A strict-correlation bound on the ground state of five electrons hopping on 10 sites of a Lieb lattice

A finite lattice model has five spin-polarized electrons, at most one per site. The sites are A (2,0), B (1,1), C (2,1), D (3,1), E (4,1), F (2,2), G (0,3), H (1,3), J (2,3), K (3,3):

      A
    B C D E
      F
  G H J K

The softened Coulomb pair energy 200/√(r² + 2) is rounded to w = 115, 100, 82, 76, 63, 60, 58, 52, 43 at squared distances r² = 1, 2, 4, 5, 8, 9, 10, 13, 20. A trap 23r² around F gives the rounded site energies v = A 92, B 46, C 23, D 46, E 115, F 0, G 115, H 46, J 23, K 46. With n_i counting the particles on site i, the Hamiltonian is Ĥ = T + Σ v_i n_i + W, where W is the total repulsion and T hops with amplitude −t = −10 along the bonds AC, BC, CD, CF, DE, FJ, GH, HJ, JK. E₀ is its lowest eigenvalue.

Bounds are rounded outwards (lower ones down, upper ones up). Gaps come from the printed numbers.

The pair energies are
    B   C   D   E   F  G   H   J   K
A 100 115 100  76  82 52  58  60  58
B     115  82  60 100 76  82  76  63
C         115  82 115 63  76  82  76
D             115 100 52  63  76  82
E                  76 43  52  63  76
F                     76 100 115 100
G                        115  82  60
H                            115  82
J                                115

Upper bounds. Without hopping, the best configuration (list of occupied sites) is BDFHK, with repulsion 82 + 100 + 82 + 63 + 100 + 63 + 82 + 100 + 100 + 82 = 854 and site energy 184, so E₀ ≤ 1038. A trial vector from diagonalizing 252 states gives E₀ ≤ 1001.69, with ⟨n⟩ = A 0.06, B 0.91, C 0.36, D 0.60, E 0.39, F 0.52, G 0.32, H 0.65, J 0.28, K 0.91. Gaps are relative to the 36.31 that hopping gains.

Lower bounds. For any potential u, Ĥ = (T + Σ (v_i + u_i) n_i) + (W − Σ u_i n_i). The first part describes free fermions, and is at least the sum of its lowest filled levels, which are rounded down here. The second is classical, and is at least its minimum over the 252 configurations.
1. Take u = 0. The filled levels sum to −7.60 + 15.61 + 22.50 + 45.22 + 45.23 = 120.96. The classical minimum is 664, at ABEGK. So E₀ ≥ 784.96 (gap 597%).
2. Take u = −v, which leaves bare hopping. The filled levels sum to −22.09 − 17.05 − 8.62 − 6.90 + 0.00 = −54.66. The classical minimum is 854 + 184 = 1038, at BDFHK. So E₀ ≥ 983.34 (gap 51%).
3. Take the mean field of the trial occupations, Σ_{j≠i} w_ij ⟨n_j⟩, rounded and shifted: u = (65, 4, 110, 48, 8, 115, 11, 35, 114, 0). The filled levels sum to 44.86 + 48.74 + 77.28 + 88.67 + 108.50 = 368.05. The classical minimum is 718 − 308 = 410, at ACEGJ. So E₀ ≥ 778.05 (gap 616%).
4. Maximize over u, which is Kohn–Sham theory with the strictly correlated functional, and round: u = (30.5, 63.5, 102.5, 70.5, 1, 123, 0, 63.5, 96.5, 60). The filled levels sum to 95.02 + 99.20 + 103.72 + 107.34 + 113.87 = 519.15. The classical minimum is 763 − 289.5 = 473.5, at ACGJK (tied with BCEHK, BDFHK, BDGJK and CDGJK). So E₀ ≥ 992.65 (gap 25%).

Before u is rounded, mixtures of the free ground states and of the classical minima share one density, A 0.13, B 0.86, C 0.37, D 0.51, E 0.49, F 0.40, G 0.38, H 0.62, J 0.38, K 0.86 (uncertified). The determinant of the filled levels is itself a trial state, with energy at most 1005.7. The gap of 9.04 has two sources: the trial vector lies 2.34 above step 4's sum of levels and 6.70 above its classical minimum. Eight of the vector's likeliest configurations are
configuration | repulsion W | Σu | W − Σu above its minimum | probability
BDFHK | 854 | 380.5 | 0 | 0.173
BEFHK | 791 | 311 | 6.5 | 0.096
BCEHK | 764 | 290.5 | 0 | 0.087
BDFGK | 791 | 317 | 0.5 | 0.087
BCDHK | 836 | 360 | 2.5 | 0.080
BDGJK | 764 | 290.5 | 0 | 0.049
BDHJK | 836 | 354 | 8.5 | 0.048
BEFGK | 730 | 247.5 | 9 | 0.041

Changing the hopping, with u optimized anew and each gap relative to that hopping's gain:
t | E₀ ≥, with u = 0 | E₀ ≥, best u | E₀ ≤ | gap
2 | 801.1 | 1031.17 | 1034.74 | 110%
8 | 790.5 | 1002.83 | 1011.03 | 30%
10 | 784.9 | 992.65 | 1001.69 | 25%
20 | 749.5 | 940.30 | 951.37 | 13%
80 | 459.3 | 614.56 | 628.35 | 3.4%
200 | −183.4 | −40.65 | −26.10 | 1.4%